Do 3pσ and 3dπ cross in FH⁹⁺?

An electron in ℝ³ has H = −½Δ − 9/r_A − 1/r_B in atomic units, with A and B fixed R apart. In ξ = (r_A+r_B)/R and η = (r_B−r_A)/R, the level 3pσ has axial angular momentum m = 0, one node in ξ and one node in η, and 3dπ has m = 1, no node in ξ and one node in η (the names are those of the united atom). Are their energies E(R) ever equal?

Bounds are rounded outwards (lower ones down, upper ones up). The column "apart by at least" and the percentage come from the printed bounds.

3pσ starts from charge 10's 3p as −50/9 − (40/9)R². 2sσ and 3pσ never cross, so at large R they end at −81/8 (n = 2 on A) and −9/2 (n = 3 on A), 3pσ with parabolic numbers n₁ = 1, n₂ = 1. There it is about −9/2 − 1/R.
3dπ starts from charge 10's 3d as −50/9 − (20/63)R². 2pπ and 3dπ never cross, so at large R they end at −81/8 (n = 2 on A) and −9/2 (n = 3 on A), 3dπ with parabolic numbers n₁ = 0, n₂ = 1. There it is about −9/2 − 1/R − 1/(2R²).
These series put 3pσ lower at small R and 3dπ lower at large R.

With E = −2p²/R², 2r_Ar_B(H−E) is the sum of X = −∂(ξ²−1)∂ + m²/(ξ²−1) + p²(ξ²−1) − 10Rξ on ξ > 1 and Y = −∂(1−η²)∂ + m²/(1−η²) + p²(1−η²) − 8Rη on |η| < 1. 3pσ pairs X's second eigenvalue α with Y's second β, and 3dπ the lowest with the second. As α + β grows with p and vanishes at the level, a level is above a trial energy exactly when its α + β > 0 there. On Laguerre and Legendre series, X and Y are diagonal plus a sum of squares. Dropping the squares beyond a cut gives exact floors under α and β, and zeroing the coefficients beyond it gives ceilings.
At R = 0.4 and p = 0.67, 3pσ has α ≤ −2.83 and β ≤ 2.78, so α + β ≤ −0.05; 3dπ has α ≥ −6.34 and β ≥ 6.36, so α + β ≥ 0.02. So 3pσ < −2(0.67/0.4)² < 3dπ.
At R = 0.7 and p = 1.16, 3pσ has α ≥ −3.51 and β ≥ 3.54, so α + β ≥ 0.03; 3dπ has α ≤ −7.15 and β ≤ 7.06, so α + β ≤ −0.09. So 3dπ < −2(1.16/0.7)² < 3pσ.
Hence they cross between 0.4 and 0.7. At 0.7, cuts at N Laguerre and L Legendre terms give:
N | L | 3dπ | 3pσ | apart by at least | time
3 | 3 | [−6.55, −5.48] | [−6.34, −5.23] | overlap | 10 ms
3 | 5 | [−5.567, −5.561] | [−5.482, −5.462] | 0.079 | 9 ms
3 | 7 | [−5.5620, −5.5618] | [−5.4639, −5.4637] | 0.0979 | 10 ms

Bisecting [0.4, 0.7], with cuts that enclose each level to 1/30 of their difference before rounding:
R | 3pσ | 3dπ | lower | N, L (each the larger of the two levels')
0.5 | [−5.615, −5.614] | [−5.586, −5.585] | 3pσ | 3, 6
0.6 | [−5.540, −5.538] | [−5.579, −5.578] | 3dπ | 3, 6
0.55 | [−5.5772, −5.5770] | [−5.5831, −5.5829] | 3dπ | 4, 6
0.52 | [−5.600, −5.599] | [−5.585, −5.584] | 3pσ | 3, 6
0.54 | [−5.58463, −5.58462] | [−5.58366, −5.58363] | 3pσ | 5, 7
0.545 | [−5.5809, −5.5808] | [−5.5834, −5.5833] | 3dπ | 4, 7
0.542 | [−5.58312, −5.58311] | [−5.58352, −5.58351] | 3dπ | 5, 7
0.541 | [−5.58388, −5.58386] | [−5.58358, −5.58357] | 3pσ | 5, 7
A crossing lies in [0.541, 0.542], a range of 0.18%. The product RE falls as R grows, by the virial theorem, so the energy there is between 0.542×(−5.5832)/0.541 ≥ −5.594 and 0.541×(−5.5838)/0.542 ≤ −5.573, using long cuts for 3pσ's floor at 0.542 and its ceiling at 0.541.

There, uncertified, 3pσ has kinetic energy 5.17, ⟨ξ⟩ = 2.36 and ⟨η⟩ = −0.09 in its eigenfunctions of X and Y, and 3dπ has 5.55, 2.94 and −0.05, so the slopes differ by 0.38/0.541 ≈ 0.70.

Since RE falls, on a stretch [x, y] the difference 3pσ − 3dπ is at least (y × 3pσ's floor at y − x × 3dπ's ceiling at x)/y:
on [1.455, 1.5], (1.455×5.27 − 1.5×5.08)/1.5 ≥ 0.0319;
on [1.41, 1.455], (1.41×5.29 − 1.455×5.1)/1.455 ≥ 0.0263;
on [1.366, 1.41], (1.366×5.31 − 1.41×5.11)/1.41 ≥ 0.0342;
on [1.323, 1.366], (1.323×5.33 − 1.366×5.13)/1.366 ≥ 0.0322;
on [1.281, 1.323], (1.281×5.34 − 1.323×5.14)/1.323 ≥ 0.0304;
on [1.24, 1.281], (1.24×5.36 − 1.281×5.16)/1.281 ≥ 0.0284;
on [1.2, 1.24], (1.2×5.38 − 1.24×5.17)/1.24 ≥ 0.0364;
on [0.7, 0.706], (0.7×5.56 − 0.706×5.46)/0.706 ≥ 0.0527.
With 21 more such stretches, not shown, that excludes a crossing from 0.7 to 1.5.